A lower bound from overlapping impurity models for a C₁₂H₁₂ non-Kekulé diradical with one pentagon in the Hubbard model

The molecule is C₁₂H₁₂, with the SMILES [CH2]C(=C)C=C1C=C([CH2])C(=C)C1=C. Its 12 carbons, numbered in that order, have one π orbital each, and the 12 bonds are 1–2–3, 4–5–6–7–8, 9–10, 11–12, 2–4, 5–11, 7–9 and 9–11. The Hamiltonian is H = −t Σ hᵢⱼ + U Σ nᵢ↑nᵢ↓, where hᵢⱼ = Σσ (c†ᵢσ cⱼσ + h.c.) hops along a bond. Here t = 1 and U = 2, so energies are in units of t.

We bound E₀, the lowest energy of this finite lattice model with 12 π electrons, by writing H as small impurity models plus free electrons.

Bounds are rounded outwards (lower ones down, upper ones up). Gaps and their percentages come from the printed numbers.

The Hückel levels are −2.382, −1.808, −1.263, −1.097, −0.453, 0 (twice), 0.558, 0.663, 1.610, 2.021 and 2.151, so 12 free electrons leave an open shell, with two in the two orbitals at 0. The best determinant found, with Sᶻ = 1, gives −8.674 and a Lanczos vector of spin 1 over 853,776 determinants gives E₀ ≤ −9.398. The difference, 0.724, serves as the correlation energy.

Let P be the spin-summed density matrix of free electrons at a temperature τ. For τ = 0.3, the best of seven tried for single atoms, the chemical potential is −0.01 and the occupations, each rounded from its full value, are over 1.99 (×2), 1.97, 1.95, 1.63, 0.99 (×2), 0.27, 0.19, 0.01 and under 0.01 (×2). In P, atom i is tied to just one other orbital, its bath fᵢ ∝ Σ Pᵢⱼcⱼ over j ≠ i. Since 2n↑n↓ = (n − 1)² + (n − 1), we take from H, for each atom, the two-orbital piece (nᵢ − 1)² − vΣσ(c†ᵢσfᵢσ + h.c.) + a(nᵢ − 1) + b(Σσ f†ᵢσfᵢσ − 1), with fᵢ normalized. What remains has no interaction, and the lowest energies of all the parts add up to a lower bound, although the fᵢ overlap. A piece's lowest energy is taken over all electron numbers. Below, fᵢ is row i of 100P, rounded and without its smallest entries, for the first of the equivalent atoms; v, a and b are tuned; and the slack is the piece's mean in the symmetry-averaged trial state less its bound.

atoms | fᵢ ∝ | v | a | b | energy ≥ | slack
1, 3 | 60c₂ − 13c₅ + 5c₁₂ + 4c₇ | 0.18 | 0.1 | 0.06 | −0.1163 | 0.102
2 | 60c₁ + 60c₃ + 48c₄ − 9c₆ − 6c₁₁ + 4c₈ | 0.86 | 0.01 | 0.04 | −1.2914 | 0.059
4 | 58c₅ + 48c₂ − 16c₁₂ − 11c₇ − 7c₉ + 5c₁₀ | 0.27 | 0.13 | 0.11 | −0.2360 | 0.126
5 | 58c₄ + 56c₆ + 41c₁₁ − 15c₈ − 13c₁ − 13c₃ − 9c₁₀ − 7c₉ − 4c₇ | 0.52 | −0.06 | −0.04 | −0.6541 | 0.066
6 | 56c₅ + 53c₇ − 15c₁₂ − 13c₁₀ − 9c₂ − 7c₉ − 6c₁₁ | 0.3 | 0.05 | 0.05 | −0.2811 | 0.123
7 | 68c₈ + 53c₆ + 40c₉ − 11c₄ − 8c₁₂ − 7c₁₁ + 4c₁ + 4c₃ − 4c₅ | 0.65 | −0.07 | −0.05 | −0.8930 | 0.058
8 | 68c₇ − 19c₁₀ − 15c₅ − 8c₁₁ + 6c₁₂ + 4c₂ | 0.22 | 0.12 | 0.09 | −0.1662 | 0.090
9 | 73c₁₀ + 42c₁₁ + 40c₇ − 7c₄ − 7c₅ − 7c₆ | 0.58 | −0.13 | −0.12 | −0.7632 | 0.054
10 | 73c₉ − 22c₁₂ − 19c₈ − 13c₆ − 9c₅ + 5c₄ | 0.25 | 0.13 | 0.15 | −0.2080 | 0.057
11 | 72c₁₂ + 42c₉ + 41c₅ − 8c₈ − 7c₇ − 6c₂ − 6c₆ | 0.57 | −0.16 | −0.17 | −0.7449 | 0.056
12 | 72c₁₁ − 22c₁₀ − 16c₄ − 15c₆ − 8c₇ + 6c₈ + 5c₁ + 5c₃ | 0.23 | 0.13 | 0.13 | −0.1804 | 0.065

The 12 pieces add up to at least −5.6509. H's one-body matrix less theirs has eigenvalues e = −1.298, −0.752, −0.297, −0.262, −0.103, −0.101, −0.100, −0.097, −0.096, 0.370, 0.925 and 1.151, and the remainder is Σ e(n − 1) over those orbitals. With 12 electrons Σ e(n − 1) is at least −4.967, so E₀ ≥ −4.967 − 5.6509 = −10.6179. The 12 pieces' slacks add up to 0.958, which is 79% of the 1.2199 between this and the upper bound.

With P unrounded, τ sets how far the baths reach. A piece can also be a bond with its baths (orthogonalized to it and each other), any one-body terms and tuned shares of U. Each bound is found and verified in about 0.4 s for atoms and 1.8 s for bonds, and gaps are shares of the correlation energy.

τ | neighbours' share of Σ Pᵢⱼ², i ≠ j | E₀ ≥ from 12 atoms | gap | E₀ ≥ from 12 bonds | gap
0.1 | 88% | −10.704 | 180% | −9.854 | 63%
0.2 | 90% | −10.628 | 170% | −9.834 | 60%
0.3 | 93% | −10.577 | 163% | −9.819 | 58%
0.5 | 97% | −10.610 | 167% | −9.781 | 53%
0.7 | 98% | −10.711 | 181% | −9.771 | 52%
1 | 99% | −10.849 | 200% | −9.796 | 55%
2 | 99.9% | −11.051 | 228% | −9.859 | 64%

Without baths, the bounds and gaps are −14.004 (636%) for atoms, −12.453 (422%) for bonds, −11.232 (253%) for triples and −10.077 (94%) for connected sets of four. At best, −9.771 ≤ E₀ ≤ −9.398. At other U, the best of those temperatures give:

U | best determinant | E₀ ≤ | τ | E₀ ≥ from atoms | gap | τ | E₀ ≥ from bonds | gap
0.5 | −12.625 | −12.677 | 0.1 | −12.960 | 544% | 0.1 | −12.761 | 162%
1 | −11.264 | −11.468 | 0.2 | −12.052 | 286% | 0.1 | −11.662 | 95%
4 | −5.202 | −6.495 | 0.7 | −8.331 | 142% | 1 | −7.029 | 41%
8 | −2.714 | −3.730 | 2 | −5.388 | 163% | 2 | −4.202 | 46%